Two protons and five neutrons in the 0g9/2 shell with a delta force: bounds on the lowest I = 25/2, T = 3/2 level

Two protons and five neutrons occupy one j = 9/2 orbit, a finite basis of 20 states, as in the simplest model of ⁸⁷Mo on a ⁸⁰Zr core. In MeV,
H = −2 n₀ − 1.55 n₁ − 0.48 n₂ − 0.67 n₃ − 0.25 n₄ − 0.55 n₅ − 0.15 n₆ − 0.6 n₇ − 0.08 n₈ − 1.09 n₉,
where n_J counts the pairs of angular momentum J = 0, …, 9 (isospin 1 for even J, 0 for odd). The pair energies are those of an attractive contact force whose spin-triplet strength is 1.5 times its singlet strength, scaled and rounded. Bound E, the lowest of the 26 levels with total spin I = 25/2 and isospin T = 3/2.

Bounds are rounded outwards (lower ones down, upper ones up), and the certificate's collected terms down. Gaps and percentages come from the printed numbers.

⟨H⟩ depends only on the mean n_J ≥ 0, so minimizing it under any conditions that every state obeys bounds E from below. There are 7·6/2 = 21 pairs, so E ≥ 21·(−2) = −42. Written as a sum over pairs, T² fixes Y = n₀ + n₂ + n₄ + n₆ + n₈ at T(T + 1)/2 + 3·7·5/8 = 15. Likewise I² fixes X = 2 n₁ + 6 n₂ + 12 n₃ + 20 n₄ + 30 n₅ + 42 n₆ + 56 n₇ + 72 n₈ + 90 n₉ at I(I + 1) + 7·5·j(j + 1) = 675/4 + 3465/4 = 1035. These sum rules give −23.34, at n₀ = 65/8, n₈ = 55/8 and n₉ = 6.

The square of the rank-k multipole operator (k = 2, …, 9) can't be negative. Recoupled into pairs, it is G_k = 7 + 2 Σ R_k(J) n_J ≥ 0, with R_k(J) = −10(−1)^J{9/2 9/2 J; 9/2 9/2 k} (a 6j symbol). The isovector one (k ≥ 1) is G′_k = 21 + 2 (Σ_(J even) − 3 Σ_(J odd)) R_k(J) n_J ≥ 0. The SO(5) quasi-spin Casimir gives n₀ = [(7 − v)(19 − v)/4 + t(t + 1) − 15/4]/10 at seniority v and reduced isospin t. State counting allows (v, t) = (3, 1/2), (5, 5/2), (5, 3/2), (5, 1/2) and (7, 3/2), with n₀ = 13/10, 6/5, 7/10, 2/5 and 0, so n₀ ≤ 13/10.

Of these 18 inequalities the minimum violates eight. Each step imposes the violated one that raises the bound most. Only the closest runners-up are named, and bounds come from the unrounded minima.
1. Imposing n₀ ≤ 13/10 gives E ≥ −13.22, at n₀ = 13/10, n₂ ≈ 7.45, n₈ = 344/55 and n₉ = 6. In its place, G₅ (which was −12) would give −16.67, G₃ (which was −12) would give −18.23 and G₇ (which was −9.5) would give −18.73.
2. G₃ = 7 − (6006 n₀ + 4550 n₁ + 2093 n₂ − 555 n₃ − 2429 n₄ − 2709 n₅ − 1120 n₆ + 1568 n₇ + 2940 n₈ − 1764 n₉)/3003 is −3.39 there. Imposing G₃ ≥ 0 gives E ≥ −12.91, at n₀ = 13/10, n₂ ≈ 6.19, n₆ ≈ 2.77, n₈ ≈ 4.74 and n₉ = 6. In its place, G′₁ (which was −18) would give −13.12, G₉ (which was −3.7) would give −13.13 and G′₃ (which was −3.5) would give −13.18.
3. G′₁ = 21 − (198 n₀ − 570 n₁ + 174 n₂ − 450 n₃ + 118 n₄ − 234 n₅ + 30 n₆ + 78 n₇ − 90 n₈ + 486 n₉)/99 is −18.5 there. Imposing G′₁ ≥ 0 gives E ≥ −12.52, at n₀ = 13/10, n₁ ≈ 1.298, n₂ ≈ 3.262, n₆ ≈ 5.397, n₈ ≈ 5.041 and n₉ ≈ 4.702. In its place, G₉ (which was −2.4) would give −12.73.
4. G′₂ = 21 + (66 n₀ − 174 n₁ + 43 n₂ − 69 n₃ + n₄ + 57 n₅ − 32 n₆ + 96 n₇ − 12 n₈ − 108 n₉)/33 is −1.45 there. Imposing G′₂ ≥ 0 gives E ≥ −12.52, at n₀ = 13/10, n₁ ≈ 1.30, n₂ ≈ 2.90, n₄ ≈ 1.75, n₆ ≈ 3.15, n₈ ≈ 5.89 and n₉ ≈ 4.70.
Now all 18 hold. For a certificate, subtract the conditions with rounded multipliers, collect terms, and give all 21 pairs the lowest coefficient:
H ≥ H − 1.36 (13/10 − n₀) − 0.0942 G₃ − 0.02233 G′₁ − 0.002538 G′₂ − 1.122 (Y − 15) − 0.005625 (X − 1035)
≥ 19.7022 − 1.5341 n₀ − 1.5338 n₁ − 1.5342 n₂ − 0.8512 n₃ − 1.5342 n₄ − 0.8609 n₅ − 1.5342 n₆ − 0.8557 n₇ − 1.5342 n₈ − 1.5337 n₉
≥ 19.7022 − 21·1.5342 ≥ −12.52.
Leaving out one group at a time, the linear program falls to −13.57 without seniority, to −13.12 without the odd-rank G_k and to −12.73 without the G′_k, and can spare the even-rank G_k.

Trial states in this sector bound E from above. One of greatest G₂, with n_J ≈ 0.52, 0.48, 2.24, 0.63, 2.73, 0.73, 3.14, 0.86, 6.38, 3.31, gives E ≤ −9.45. The best I = 25/2, T = 3/2 vector in 98 determinants (30 ms), with n_J ≈ 1.19, 0.34, 1.46, 0.45, 2.46, 0.84, 3.79, 1.34, 6.10, 3.03, gives E ≤ −10.14. The best vector's excess of 2.38 MeV over −12.52 comes from the certificate's terms (multiplier times value in the unrounded state), led by 0.6785·1.34 for n₇ (38%), 0.6733·0.836 for n₅ (24%), 0.683·0.453 for n₃ (13%), 0.0942·2.43 for G₃ (10%) and 0.02233·7.63 for G′₁ (7%).

For O of the form a†a†a† (T1) or a†a†a (T2), the three-body terms of O†O + OO† ≥ 0 cancel, which leaves 49 matrix conditions on the n_J, of size ≤ 10. Step 4 violates ten, above all T2 at rank 5/2 and isospin 1/2. That one implies 2 n₀ − 72 n₁ + 42 n₂ − 11 n₃ + 28 n₄ + 64 n₅ − 2 n₆ + 107 n₇ − 10 n₈ − 30 n₉ ≥ 0, where step 4 has −126, and this cut alone gives −12.13. With all 49, a minimum (uncertified) has n_J ≈ 1.30, 0.93, 1.90, 0.08, 2.40, 0.32, 3.40, 0.95, 6.01, 3.72.
conditions | E ≥ | gap | time
sum rules | −23.34 | 695% | <1 ms
linear program | −12.52 | 125% | 3 ms
+ T1 | −12.52 | 125% | 30 ms
+ T2 | −11.40 | 66% | 80 ms
Gaps to the upper bound are shares of the 1.90 MeV of binding below −8.24, the mean energy of all T = 3/2 states. So −11.40 ≤ E ≤ −10.14 MeV, with the lower bound from the T2 row, whose own certificate isn't printed.

Adding ⟨H⟩ ≤ −10.14 and extremizing each n_J encloses its mean in the true lowest state.
J | linear program | + T1, T2
0 | 0.00 to 1.30 | 0.35 to 1.30
1 | 0.00 to 2.41 | 0.00 to 1.39
2 | 0.00 to 5.75 | 0.14 to 3.55
3 | 0.00 to 2.88 | 0.00 to 1.82
4 | 0.00 to 7.85 | 0.30 to 5.72
5 | 0.00 to 2.70 | 0.00 to 1.49
6 | 0.00 to 11.18 | 1.37 to 7.81
7 | 0.00 to 3.42 | 0.22 to 2.72
8 | 1.81 to 9.07 | 3.99 to 7.32
9 | 1.64 to 4.71 | 2.25 to 4.02